Two qubits with XX coupling, and one mode with bond coupling

With Pauli matrices X, Y, Z and an untruncated oscillator a, in units of a's quantum,
H = 0.5(Z₁ + Z₂) + 0.5X₁X₂ + a†a + X₁X₂(a + a†).
Bound the ground energy E from below, by sums of squares and by constraints on the ground state's moments.

Bounds are rounded outwards (lower ones down, upper ones up). Gaps and percentages come from the printed numbers, unless stated otherwise.

H is real and commutes with Z₁Z₂ and the relabelling (2 → 1, 1 → 2). A Ritz state with up to 12 quanta gives E ≤ −1.74083471, which is S ≈ 0.623 below the uncoupled level at −1.118. Dropping the square A†A with A = X₁X₂ + a leaves −1 + 0.5(Z₁ + Z₂) + 0.5X₁X₂, so E ≥ −2.1181, a gap of 0.61 S.

Any other squares A†A may be dropped too, if what remains acts on the qubits alone. Letting A combine a, a† and qubit operators of the same symmetry gives −1.7822, closing 89% of that gap. Further terms in A, the best pair first, with the runners-up in brackets:
X₁X₂a and X₁X₂a†: −1.7468, 98% closed (in their place, the pair with Y₁Y₂a would reach about −1.7640 and that with (Z₁a + Z₂a) −1.7822).

Pruned and rounded, such a certificate is H = R + Σ Qᵢⱼvᵢ†vⱼ, with Q positive semidefinite and given by its lower triangle:
v = (1, X₁X₂, i(X₁Y₂ + Y₁X₂), a, a†, X₁X₂a, X₁X₂a†),
Q = [0.044; 0.056, 1.074; −0.022, −0.25, 0.061; −0.005, 0.505, −0.111, 0.316; 0.045, 0.457, −0.111, 0.194, 0.206; 0.004, −0.481, 0.105, −0.194, −0.194, 0.292; 0.034, 0.441, −0.105, 0.194, 0.194, −0.194, 0.186].
Expanding reproduces H's terms with oscillators, here up to adjoints and relabelling:
X₁X₂a: 0.004 + 0.034 + 0.505 + 0.457 = 1
a†a: 0.316 + 0.206 + 0.292 + 0.186 = 1
a: −0.005 + 0.045 − 0.481 + 0.441 = 0
Z₁a: −0.105 + 0.105 = 0
iX₁Y₂a: 0.111 − 0.111 = 0
a²: 0.194 − 0.194 = 0
X₁X₂a²: 0.194 − 0.194 = 0
X₁X₂a†a: −2·0.194 + 2·0.194 = 0
What remains is R = −1.632 − 0.122Z₁Z₂, whose lowest eigenvalue gives E ≥ −1.754. This short version closes 97% of the first gap.

Allowing every A that is linear in the oscillator is the same as minimizing ⟨H⟩ over moments of degree 2 with all ⟨A†A⟩ ≥ 0, and gives −1.7422. An eigenstate also has ⟨[H, O]⟩ = 0, which that optimum violates. Of the most violated cases, these four gain most, with shares from unrounded bounds:
[H, Z₁a] = −iY₁X₂ − Z₁a − iY₁X₂a − 2i(Y₁X₂a² + Y₁X₂a†a) has the mean 0.042. Imposed alone, it closes 18% of what is left.
[H, X₁X₂a²] = −2a − 2X₁X₂a² + i(X₁Y₂a² + Y₁X₂a²) has the mean −0.045. Imposed alone, it closes 12% of what is left.
[H, Y₁Y₂a²] = 2Z₁Z₂a − i(X₁Y₂a² + Y₁X₂a²) − 2Y₁Y₂a² has the mean 0.045. Imposed alone, it closes 12% of what is left.
[H, iX₁Y₂a] = −Z₂ − Z₂a + X₁X₂a − Y₁Y₂a − iX₁Y₂a − 2(Z₂a² + Z₂a†a) has the mean 0.043. Imposed alone, it closes 4.5% of what is left.
A ground state has ⟨O†[H, O]⟩ ≥ 0 as well, since O cannot lower its energy. One case limits the fourth moment:
O = a²: ⟨2X₁X₂a†²a + 2a†²a²⟩ ≤ 0.

In the table O runs over the products whose commutator fits the degree, and ⟨Oᵢ†[H, Oⱼ]⟩ is a positive matrix.
constraints | moments | lower bound | gap/S | time
degree 2: squares | 21 | −1.7422 | 0.0022 | 10 ms
and [H, O] | 21 | −1.74131 | 7.6e-4 | 10 ms
and O†[H, O] | 21 | −1.74131 | 7.6e-4 | 50 ms
degree 4: squares alone | 50 | −1.7422 | 0.0022 | 40 ms
and O†[H, O] for O = a² | 50 | −1.74107 | 3.8e-4 | 30 ms
and [H, O] | 50 | −1.74095 | 1.9e-4 | 30 ms
and O†[H, O] | 50 | −1.74083488* | 2.7e-7 | 0.1 s
*Proved, but the solver was too inaccurate to tell whether these constraints give more.
Squares of degree 4 alone gain nothing, as their quartic terms cannot cancel. The solver's residuals are bounded with the ground state's ‖aᵏψ‖ ≤ 1, which follows from taking those powers for O. Maximizing ⟨H⟩ under the last row's constraints gives E ≤ −1.7408345 with no trial state.

With ⟨H⟩ held below the Ritz bound, the sixth row encloses these moments of the equal mixture of ground states:
moment | first row's optimum (uncertified) | proved
⟨Z₁⟩ | −0.473 | [−0.4712, −0.4706]
⟨X₁X₂⟩ | −0.834 | [−0.8431, −0.8424]
⟨X₁X₂a⟩ | −0.795 | [−0.7958, −0.7952]
⟨a²⟩ | 0.795 | [0.7952, 0.7958]
⟨a†a⟩ | 0.738 | [0.7420, 0.7430]